Closing an energy window from both sides: one Si=O bond and one Si–H σ bond of the cation [NH3+]C[SiH]=O

The cation CH₆NOSi⁺ (SMILES [NH3+]C[SiH]=O). Bond lengths in Å: Si–O 1.51; Si–H10 1.44. We keep 6 electrons in 6 delocalized RHF/6-31G orbitals, named by their main parts, and freeze the other 34. Filled in the mean field: 1 = σ(Si–O), 2 = σ(Si–H10), 3 = π(Si–O). Empty: 4 = π*(Si–O), 5 = σ*(Si–O) + σ*(Si–H10), 6 = σ*(Si–O) − σ*(Si–H10).

H = Σ h_pq E_pq + ½ Σ (pq|rs)(E_pq E_rs − δ_qr E_ps), where E_pq = a_p†a_q + b_p†b_q, and a and b annihilate up and down electrons. Our bounds are for this finite model, defined by these rounded integrals, with h_pq = h_qp, (pq|rs) = (qp|rs) = (rs|pq) and all others zero. Repulsion integrals under 10 were replaced by their mean field. All energies are in millihartree.
h11 = −3693, h22 = −2414, h33 = −2807, h44 = −2169, h55 = −2187, h66 = −1721, h12 = 127, h15 = 254, h16 = 187, h25 = −181, h26 = −23, h34 = 313, h56 = −175
(11|11) = 790, (11|22) = 281, (11|33) = 591, (11|44) = 416, (11|55) = 457, (11|66) = 365, (22|22) = 565, (22|33) = 244, (22|44) = 319, (22|55) = 406, (22|66) = 427, (33|33) = 581, (33|44) = 393, (33|55) = 376, (33|66) = 313, (44|44) = 379, (44|55) = 351, (44|66) = 328, (55|55) = 433, (55|66) = 367, (66|66) = 398
(12|12) = 16, (13|13) = 75, (14|14) = 20, (15|15) = 82, (16|16) = 36, (24|24) = 28, (25|25) = 77, (26|26) = 78, (34|34) = 114, (35|35) = 18, (36|36) = 11, (45|45) = 34, (46|46) = 16, (56|56) = 77
(11|12) = −66, (11|15) = −125, (11|16) = −73, (11|25) = 80, (11|34) = −129, (11|56) = 110, (22|12) = 30, (22|15) = 28, (22|25) = −63, (22|26) = 38, (22|34) = 45, (22|56) = −105, (33|12) = −46, (33|15) = −92, (33|16) = −57, (33|25) = 57, (33|34) = −152, (33|56) = 81, (44|15) = −15, (44|16) = −15, (44|25) = 41, (44|26) = −26, (44|34) = −21, (44|56) = 21, (55|15) = −16, (55|16) = −19, (55|25) = 13, (55|26) = 30, (55|34) = −23, (55|56) = −10, (66|25) = −30, (66|26) = 12, (66|56) = −42
(12|15) = 31, (12|16) = 15, (12|34) = 29, (12|56) = −23, (13|14) = −16, (13|24) = 16, (13|45) = 31, (13|46) = 15, (14|35) = 17, (15|16) = 48, (15|26) = −14, (15|34) = 71, (15|56) = −34, (16|34) = 44, (16|56) = −20, (23|24) = 10, (24|35) = 10, (24|45) = 23, (24|46) = −11, (25|26) = −51, (25|34) = −11, (25|56) = 57, (26|34) = −18, (26|56) = −37, (34|56) = −42, (35|45) = 11

We want a narrow window on the energy E of the lowest singlet. Is the lower bound or the trial state more at fault? The variational 2-RDM (two-electron reduced density matrix) lower bound, or bootstrap, is a semidefinite program. Its unknowns are the one- and two-body moments (expectation values), and it minimizes ⟨H⟩ under conditions that the true state meets. The moments that it finds, the minimizer, need not be those of any state. They can be taken real, and averaged over spin rotations and the changes of orbitals' signs that leave H unchanged. We start with the sum rules ⟨N⟩ = 6, ⟨E_pq N⟩ = 6⟨E_pq⟩ and ⟨S²⟩ = 0, and with ⟨O†O⟩ ≥ 0 for every O that removes two electrons (the P condition), adds two (Q) or moves one (G). At each step we try further conditions, going on to larger ones, up to a limit, if none gains much. We shortlist them by their results, and from that list keep the cheapest that gains at least two thirds as much as the best. We then try some larger trial states, and take the smallest that would gain more than that condition did. As if full CI were out of reach, we allow at most 148 coefficients.

For orbital 1, say, α1 = a1†a1, β1 = b1†b1, α1′ = 1 − α1, n1 = E11, m1 = 2 − n1, S1 is its spin, and z1, s1 and d1 project on zero, single and double occupation. A configuration lists the number of electrons in each orbital. The upper bound comes from a cheap configuration-interaction (CI) trial state, here CI in the configurations 222000, 220200, 121110 and 202020, at −11639.516. Its main configurations, with their weights rounded down, are 222000 97.2%, 220200 1.9%, 121110 0.49%, 202020 0.28%. We start from the minimizer's likeliest configuration, and add others, now and later, in order of their gains in perturbation theory. Numbers are computed in floating point unless they are called proved. Proved bounds are rounded outwards. Unproved energies and gains can be off by 1 in their last digit, as we round them so that they add up. Working uses the printed numbers, an expectation value given without working uses the unrounded moments, and a 0 may be a small number rounded.

Step 1. P, Q and G give −11670.051, which leaves a gap of 30.535. We show a few of the moments, rounded, in units of 10⁻⁴. We mostly pick ones that differ a lot from the trial state's, or that a test below depends on.
moment | meaning | trial state | minimizer
m3 | holes in π(Si–O) | 444 | 821
n4 | electrons in π*(Si–O) | 444 | 806
z2 | σ(Si–H10) empty | 29 | 122
m3n4 | holes in π(Si–O) times electrons in π*(Si–O) | 838 | 1418
S1·S2 | spin correlation of σ(Si–O) and σ(Si–H10) | 0 | 15
S3·S4 | spin correlation of π(Si–O) and π*(Si–O) | −31 | −129
E61E43 | electrons from σ(Si–O) to orbital 6 and from π(Si–O) to π*(Si–O) | 0 | −988
Against the trial state, the minimizer changes the terms of H that move no electrons by +39.65. Among the others, it saves most on moving two electrons from σ(Si–O) and π(Si–O) to π*(Si–O) and orbital 6 (−8.69), then an electron from π(Si–O) to π*(Si–O) (−8.32), then two electrons from σ(Si–H10) to orbitals 5 and 6 (−8.24).
With K = n4 + n5 + n6 electrons excited, ⟨K(K − 1)⟩/⟨K⟩ would be 1 for double excitations alone. It is 1.00 in the trial state and 1.52 in the minimizer, whose excitations come in larger bunches.

Erdahl's T1 condition is ⟨O†O + OO†⟩ ≥ 0 for any sum O of products of three annihilators. The three-body terms cancel. T2 is like T1, but for products of a creator followed by two annihilators. The negative eigenvalues of the whole T1 matrix, over spin orbitals, add up to −1261 in those units, with most weight on products of the orbitals 246 (11%), 245 (9%), 256 (8%) and 135 (7%). Those of T2 add up to −5733, led by 4†34 (4%), 3†25 (3%), 2†24 (3%) and 2†23 (3%).

To find the numbered tests, we scan thousands of simple inequalities at the minimizer, and pick a few that it breaks, favouring short ones with a large estimated gain.

(1) W = S2·S6 − 3 S1·S2 vanishes unless σ(Si–H10) has an unpaired electron. If only orbital 6 has one too, W ≥ −¾, and if only 1 has, W ≥ −¾. If both have, W is −½ in the quartet and ½ ± ½√13 in the doublets. So, rounding down, W ≥ −(11/8) s2.
⟨(11/8) s2 + S2·S6 − 3 S1·S2⟩ = (11/8)(12) + (−10) − 3(15) = −38.5, which is impossible. The trial state gives 0.

(2) An odd number of electrons in σ(Si–O), π(Si–O) and π*(Si–O) leaves a net spin. With Y = m1 + m3 − n4 − 1 and T = S1 + S3 + S4, Y + 2Tz is odd, so its square is at least 1, and averaging over rotations gives 3Y² + 4T² ≥ 3.
⟨Y²⟩ = ⟨1 − m1 − m3 + 3 n4 + 2 z1 + 2 z3 + 2 d4 + 2 m1m3 − 2 m1n4 − 2 m3n4⟩ = 10000 − 152 − 821 + 3(806) + 2(34) + 2(296) + 2(314) + 2(108) − 2(129) − 2(1418) = 9855
⟨T²⟩ = ⟨¾ s1 + ¾ s3 + ¾ s4 + 2 S1·S3 + 2 S1·S4 + 2 S3·S4⟩ = ¾(84) + ¾(230) + ¾(178) + 2(−37) + 2(11) + 2(−129) = 59
⟨3Y² + 4T² − 3⟩ = 3(9855) + 4(59) − 30000 = −199, which is impossible. The trial state gives 0.

Braces limit O to some orbitals. Three sets in braces give the orbitals for each of O's three factors. Doublet or quartet limits O to that spin. We can ask that a few orbitals have a positive reduced density matrix, with only the electron numbers and spins that the other orbitals can complete. Its higher moments are new unknowns, shared with any other condition on those orbitals.
A condition's cost is its number of Lagrange multipliers: one for an equation or inequality, and r(r + 1)/2 for each spin block with r rows, which makes 2034 for P, Q and G. Its least eigenvalue is that of its matrix at the current minimizer, in the moments' units, with a row for each distinct product of operators. Its gain is the rise in the bound when we add it and solve again. A density matrix has a row for each allowed state. Higher moments are chosen to make the least eigenvalue as large as possible, even where kept conditions share them.
To search for good orbitals for a type of condition, we estimate the gains of many choices, solve with up to three of the most promising, and list the best. Other candidates may just take the orbitals of a numbered test. In all we solve with 15 conditions, and list 7.
condition | cost | least eigenvalue | gain
(1) alone | 1 | – | 0.109
(2) for every choice of orbitals | 20 | – | 0.124
T1 on {2,3,4} | 37 | −26 | 0.385
density matrix of {2,3,4} | 105 | −2.7 | 0.543
density matrix of {1,3,4} | 105 | −0.77 | 0.193
quartet T2 on {1,2,5,6} | 300 | −21 | 0.949
T1 on {2,3}{2,4,6}{3,4,5} | 396 | −42 | 1.740
We keep T1 on {2,3}{2,4,6}{3,4,5}, and the gap falls to 28.795.

We can also lower the upper bound. The trial state has 5 coefficients, one for each spin-adapted configuration, and we try some with more.
trial state | coefficients | fall in energy
the same CI with 202011 and 121101 added | 8 | 7.728
the same CI with 202011, 121101, 202002, 221100, 022020, 022011, 120210 and 211110 added | 15 | 20.958
CISD (up to two electrons moved from 222000) | 55 | 22.402
CISDT (up to three electrons moved from 222000) | 120 | 24.161
We move to the same CI with 202011 and 121101 added, at −11647.244, and the gap falls to 21.067.

Step 2.
moment | meaning | trial state | minimizer
m3 | holes in π(Si–O) | 432 | 807
n4 | electrons in π*(Si–O) | 432 | 811
m1n5 | holes in σ(Si–O) times electrons in orbital 5 | 52 | 204
m2n5 | holes in σ(Si–H10) times electrons in orbital 5 | 200 | 367
E43 | an electron from π(Si–O) to π*(Si–O) | 0 | 1143
⟨K(K − 1)⟩/⟨K⟩ is 1.44, against 1.00 in the trial state.

The negative eigenvalues of T1 add up to −710, led by 235 (11%), 146 (9%), 246 (7%) and 245 (6%). Those of T2 add up to −3446, led by 4†25 (4%), 2†15 (3%), 2†24 (3%) and 4†35 (3%).

(3) This tests the amplitude for moving a pair from σ(Si–H10) to orbital 5 with the T1 operators u = a1a5b5, v = a2b5a6 and w = a1a2b2, writing (u,v) for ⟨u†v + vu†⟩.
(u,u) = ⟨α1α5β5 + α1′α5′β5′⟩ = ⟨½ m1 + d5 − ½ m1n5⟩ = ½(150) + 83 − ½(204) = 56
(v,v) = ⟨α2β5α6 + α2′β5′α6′⟩ = ⟨½ m2 − ¼ m2n5 − ¼ m2n6 + ¼ n5n6 − ⅓ S2·S5 + ⅓ S2·S6 − ⅓ S5·S6⟩ = ½(251) − ¼(367) − ¼(207) + ¼(111) − ⅓(−4) + ⅓(−9) − ⅓(−9) ≈ 11.1
(w,w) = ⟨α1α2β2 + α1′α2′β2′⟩ = ⟨1 − ½ m1 − m2 + z2 + ½ m1m2⟩ = 10000 − ½(150) − 251 + 114 + ½(130) = 9853
(u,v) = ⟨−a2†a6†a5a1⟩ = ⟨−⅙ E21E65 + ⅙ E61E25⟩ = −⅙(29) + ⅙(−14) ≈ −7.2
(u,w) = ⟨a5†b5†b2a2⟩ = ⟨½ E52²⟩ = ½(−1454) = −727
(v,w) = ⟨a6†b5†b2a1⟩ = ⟨⅙ E51E62 + ⅓ E61E52⟩ = ⅙(336) + ⅓(−405) = −79
For O = 13u + 10v + w, (O,O) = 169(56) + 100(11.1) + 9853 + 260(−7.2) + 26(−727) + 20(−79) = −1927, which is impossible. The trial state gives 3446.

T2′ extends T2 by letting each of its two squares add its own single annihilators, on any of the same orbitals, to O.
We solve with 21 conditions, and list 9. From a long list like this one we also drop some at random, but never the best of all.
condition | cost | least eigenvalue | gain
quartet T2 on {3,4,5} | 45 | −9.2 | 0.019
T1 on {1,2}{2,5}{2,5,6} | 101 | −14 | 0.177
T2 on {1,2}†{2,4}{3,5} | 172 | −6.4 | 0.045
T1 on {1,2,5,6} | 220 | −17 | 0.385
T1 on {1,2}{5,6}{2,4,5} | 246 | −8.8 | 0.193
quartet T2 on {1,2,5,6} | 300 | −16 | 0.473
T1 on {1,2,4,5,6} | 875 | −18 | 0.805
T2′ on {1,2,5,6}†{1,2}{1,5,6} | 1588 | −22 | 0.566
density matrices of {1,2,5,6} and {2,3,4,5} | 1720 | −1.2 | 1.850
We keep the density matrices of {1,2,5,6} and {2,3,4,5}, and the gap falls to 19.217.

trial state | coefficients | fall in energy
the same CI with 202002, 221100, 022020 and 022011 added | 12 | 10.955
CI with no singly occupied orbital (DOCI) | 20 | −8.551
multireference CISD (up to two electrons moved from 222000 or 220200) | 85 | 16.699
CI with at most two singly occupied orbitals | 110 | 1.924
We move to the same CI with 202002, 221100, 022020 and 022011 added, at −11658.199, and the gap falls to 8.262.

Step 3.
moment | meaning | trial state | minimizer
m3 | holes in π(Si–O) | 620 | 785
n4 | electrons in π*(Si–O) | 620 | 788
m2n4 | holes in σ(Si–H10) times electrons in π*(Si–O) | 0 | 139
E43 | an electron from π(Si–O) to π*(Si–O) | 1048 | 1127
E42E53 | electrons from σ(Si–H10) to π*(Si–O) and from π(Si–O) to orbital 5 | 0 | −828
Against the trial state, the minimizer changes the terms of H that move no electrons by +14.80. Among the others, it saves most on moving an electron from π(Si–O) to π*(Si–O) (−3.63), then two electrons from σ(Si–H10) and π(Si–O) to π*(Si–O) and orbital 5 (−3.06), then a pair from π(Si–O) to π*(Si–O) (−2.90).
⟨K(K − 1)⟩/⟨K⟩ is 1.15, against 0.91 in the trial state.

The negative eigenvalues of T1 add up to −253, led by 245 (13%), 136 (11%), 135 (9%) and 246 (9%). Those of T2 add up to −1142, led by 4†34 (6%), 3†34 (5%), 3†14 (4%) and 4†35 (4%).

We solve with 18 conditions, and list 9.
condition | cost | least eigenvalue | gain
T1 on {1,3,4,5} | 220 | −5.3 | 0.037
T1 on {1,2,4,5,6} | 875 | −5.1 | 0.073
quartet T2 on {1,3,4,5,6} | 1275 | −13 | 0.350
T2 on {1,3,4,5} | 2380 | −11 | 0.075
all of T1 | 2695 | −19 | 0.818
T2′ on {1,3,4,5} | 2928 | −13 | 0.086
quartet T2 | 4095 | −20 | 0.842
T2 on {1,2,5,6}†{1,3,4,5}{3,4,5,6} | 5098 | −13 | 0.412
T2 on {1,3,4,5,6} | 9150 | −18 | 0.466
We keep all of T1, and the gap falls to 7.444.

trial state | coefficients | fall in energy
the same CI with 211110 and 120210 added | 15 | 2.275
the same CI with 211110, 120210, 211101 and 202200 added | 18 | 3.418
CI with a fixed number of electrons in each group of orbitals (2 in {1,6}, 2 in {2,5}, 2 in {3,4}) | 37 | −17.461
multireference CISD (up to two electrons moved from 222000, 220200 or 221100) | 102 | 6.246
We move to the same CI with 211110 and 120210 added, at −11660.474, and the gap falls to 5.169.

Step 4.
moment | meaning | trial state | minimizer
m2 | holes in σ(Si–H10) | 181 | 238
m3 | holes in π(Si–O) | 674 | 764
n4 | electrons in π*(Si–O) | 674 | 770
E43 | an electron from π(Si–O) to π*(Si–O) | 1024 | 1103
E62E43 | electrons from σ(Si–H10) to orbital 6 and from π(Si–O) to π*(Si–O) | 0 | 515

The whole T1 matrix has hardly any negative part. The negative eigenvalues of T2 add up to −168, led by 4†34 (11%), 3†14 (8%), 3†34 (7%) and 4†35 (5%).

We solve with 5 conditions, and list 4.
condition | cost | least eigenvalue | gain
density matrices of {1,2,3}, {1,2,4}, {1,3,4} and {1,3,5} | 420 | 0.07 | 0.000
quartet T2 | 4095 | −1.8 | 0.085
T2 on {1,3,4,5}†{1,3,5}{1,2,4,5,6} | 6636 | −1.5 | 0.024
all of T2 | 27531 | −9.7 | 0.831
The last addition has cut the gain of quartet T2 from 0.842 to 0.085. We keep all of T2, and the gap falls to 4.338.

trial state | coefficients | fall in energy
the same CI with 211101 and 022002 added | 18 | 1.174
the same CI with 211101, 022002, 202200, 112011, 120201, 200220, 220020 and 201120 added | 25 | 2.735
CISD (up to two electrons moved from 222000) | 55 | 1.444
multireference CISD (up to two electrons moved from 222000, 220200 or 221100) | 102 | 3.971
We move to the same CI with 211101 and 022002 added, at −11661.648, and the gap falls to 3.164.

We stop here, as the conditions have grown too costly.

These four additions cost 32342. Leaving out each addition in turn would lose 0.000, 0.004, 0.005 and 0.831. So T1 on {2,3}{2,4,6}{3,4,5} could now be dropped. For comparison, with the last trial state, P, Q and G would leave 4.440 with all of T1 at a cost of 2695, or 3.172 with all of T2′ at a cost of 30201.

For the conditions that we kept, the Lagrange multipliers write H as a constant plus terms with nonnegative expectation values (a sum-of-squares certificate, too long to print). Rounding them and the trial state, checking in exact arithmetic and rounding the result outwards proves −11664.813 ≤ E ≤ −11661.648.
Evaluating the certificate in the trial state shows where the remaining gap is, rounded so as to add up: 0.086 in P, 0.043 in Q, 0.027 in G, 0.159 in the density matrices of {1,2,5,6} and {2,3,4,5}, 0.181 in all of T1 and 2.668 in all of T2. The other condition has under 0.001. Full CI, which is affordable here, gives −11664.754, so 3.106 of the gap is the trial state's own error.